A correlation in the hard-core lattice gas on the triangle-centred kagome lattice with two types of bond

The infinite triangle-centred kagome lattice has sites A to E in each cell (x,y). With a bare letter meaning cell 0, the bonds of type 1 are the translates of B–C, B–C(−1,0), B–E, B–E(0,−1), C–E and C–E(1,−1); those of type 2 are the translates of A–B, A–C(−1,0), A–E(0,−1), B–D, C–D and D–E. Each site holds n = 0 or 1 particles. The Boltzmann weight has a factor (1 − nᵢnⱼ) for each bond of type 1, (4/3)^(nᵢnⱼ) for each bond of type 2 and (1/2)^nᵢ for each site. Bound ⟨nᵢnⱼ⟩ on sites A and B, averaged over the lattice's symmetries, in any periodic Gibbs state.

Bounds are rounded outwards (lower ones down, upper ones up), and the gaps between them come from the printed numbers.

Averaging over lattice symmetries keeps a state Gibbs. In a Gibbs state any finite set of free sites has Boltzmann probabilities given its boundary (the Dobrushin–Lanford–Ruelle equations), but the boundary's distribution is unknown. So any quantity's average lies between its least and greatest conditional mean, and terms that average to zero by symmetry may be added to it first. The tables give these conditional means, with one boundary state for each distinct row of means, and in each ⟨X⟩ is the wanted average. Boundary states that break an exclusion, or leave the free sites no allowed state, cannot occur and are left out.

Let site 0 = A be free, with the boundary 1 = B, 2 = C(−1,0), 3 = E(0,−1). Take X = (n₀n₁ + n₀n₂ + n₀n₃)/3.
boundary | odds 0:1 | X
000 | 2:1 | 0
001 | 3:2 | 2/15
X is least at 000, so ⟨X⟩ ≥ 0. X is greatest at 001, so ⟨X⟩ ≤ 2/15.

Let sites 0 = A and 1 = B be free, with the boundary 2 = C(−1,0), 3 = E(0,−1), 4 = C, 5 = E, 6 = D. Take X = n₀n₁, Y = n₁, V = (n₂ + n₃ + n₄ + n₅)/4 and W = n₁n₆. By symmetry ⟨Y⟩ = ⟨V⟩ and ⟨X⟩ = ⟨W⟩.
boundary | odds 00:01:10:11 | X | Y | V | W | X − (7/29)(Y − V) + (1/36)(X − W) | X − (9/52)(Y − V) + (1/26)(X − W)
00000 | 6:3:3:2 | 1/7 | 5/14 | 0 | 0 | 0.061 | 0.0865
00001 | 18:12:9:8 | 8/47 | 20/47 | 0 | 20/47 | 0.0604 | 53/611
00010 | 2:0:1:0 | 0 | 0 | 1/4 | 0 | 7/116 | 0.043
01010 | 3:0:2:0 | 0 | 0 | 1/2 | 0 | 0.121 | 0.0865
X − (7/29)(Y − V) + (1/36)(X − W) is least at 00010, so ⟨X⟩ ≥ 7/116. X − (9/52)(Y − V) + (1/26)(X − W) is greatest at 00001, so ⟨X⟩ ≤ 53/611.

Let sites 0 = C(−1,0), 1 = A and 2 = B be free, with the boundary 3 = B(−1,0), 4 = E(−1,0), 5 = E(0,−1), 6 = D(−1,0), 7 = C, 8 = E, 9 = D. Take X = (n₀n₁ + n₁n₂)/2, Y = (n₀ + n₂)/2, V = (n₃ + n₄ + n₅ + n₇ + n₈)/5 and W = n₅. By symmetry ⟨Y⟩ = ⟨V⟩ and ⟨Y⟩ = ⟨W⟩.
boundary | odds 000:001:010:011:100:110 | X | Y | V | W | X − (5/34)(Y − V) − (1/34)(Y − W) | X − (7/60)(Y − V) − (1/88)(Y − W)
0000000 | 6:3:3:2:3:2 | 2/19 | 5/19 | 0 | 0 | 1/17 | 0.072
0000001 | 18:12:9:8:9:6 | 7/62 | 35/124 | 0 | 0 | 0.063 | 0.077
0000010 | 6:0:3:0:3:2 | 1/14 | 5/28 | 1/5 | 0 | 0.069 | 0.072
0001001 | 18:12:9:8:12:8 | 8/67 | 20/67 | 0 | 0 | 0.067 | 0.081
0001010 | 18:0:9:0:12:8 | 4/47 | 10/47 | 1/5 | 0 | 0.077 | 0.081
0010000 | 3:0:2:0:0:0 | 0 | 0 | 1/5 | 1 | 1/17 | 0.035
0010010 | 3:0:2:0:0:0 | 0 | 0 | 2/5 | 1 | 0.088 | 0.058
0100010 | 2:0:1:0:0:0 | 0 | 0 | 2/5 | 0 | 1/17 | 0.047
0110010 | 3:0:2:0:0:0 | 0 | 0 | 3/5 | 1 | 0.118 | 179/2200
X − (5/34)(Y − V) − (1/34)(Y − W) is least at 0000000, 0010000 and 0100010, so ⟨X⟩ ≥ 1/17. X − (7/60)(Y − V) − (1/88)(Y − W) is greatest at 0110010, so ⟨X⟩ ≤ 179/2200.

Using every such identity gives a linear program for the boundary states' probabilities. Each row below adds one set of free sites, which replaces any that it contains. Gaps are relative to |⟨nᵢnⱼ⟩|, which is 0.0695 at the last row's midpoint.
region added | unknowns | ⟨nᵢnⱼ⟩ ≥ | ⟨nᵢnⱼ⟩ ≤ | gap | time
each single site | 15 | 0.060 | 0.087 | 39% | <0.01 s
A, B | 10 | 0.060 | 0.087 | 39% | <0.01 s
C(−1,0), B | 94 | 0.060 | 0.073 | 19% | 0.01 s
A, B, D | 88 | 0.060 | 0.073 | 19% | 0.01 s
C(−1,0), A, B | 46 | 0.060 | 0.073 | 19% | 0.01 s
C(−1,0), D(−1,0), A, B | 36 | 0.060 | 0.073 | 19% | 0.01 s
A, B, C, D, A(1,0) | 12 | 0.060 | 0.073 | 19% | <0.01 s
A, B, C, D, E, A(0,1) | 30 | 0.060 | 0.072 | 17% | 0.01 s
A, B, C, D, E, A(1,0), A(0,1) | 7 | 0.060 | 0.072 | 17% | <0.01 s
A, B, C, D, E, A(1,0), A(0,1), B(0,1) | 108 | 0.0685 | 0.0705 | 2.9% | 0.2 s

In row 10, the range is [0.0000, 0.1527] from one region and its own symmetries alone, [0.0645, 0.0711] with identities between single sites and [0.0683, 0.0705] with those between pairs. With the weight (4/3)^(nᵢnⱼ) changed to w^(nᵢnⱼ), row 10 gives [0.0579, 0.0593] at w = 11/10, [0.0625, 0.0642] at w = 6/5, [0.0826, 0.0856] at w = 5/3 and [0.1124, 0.1183] at w = 5/2.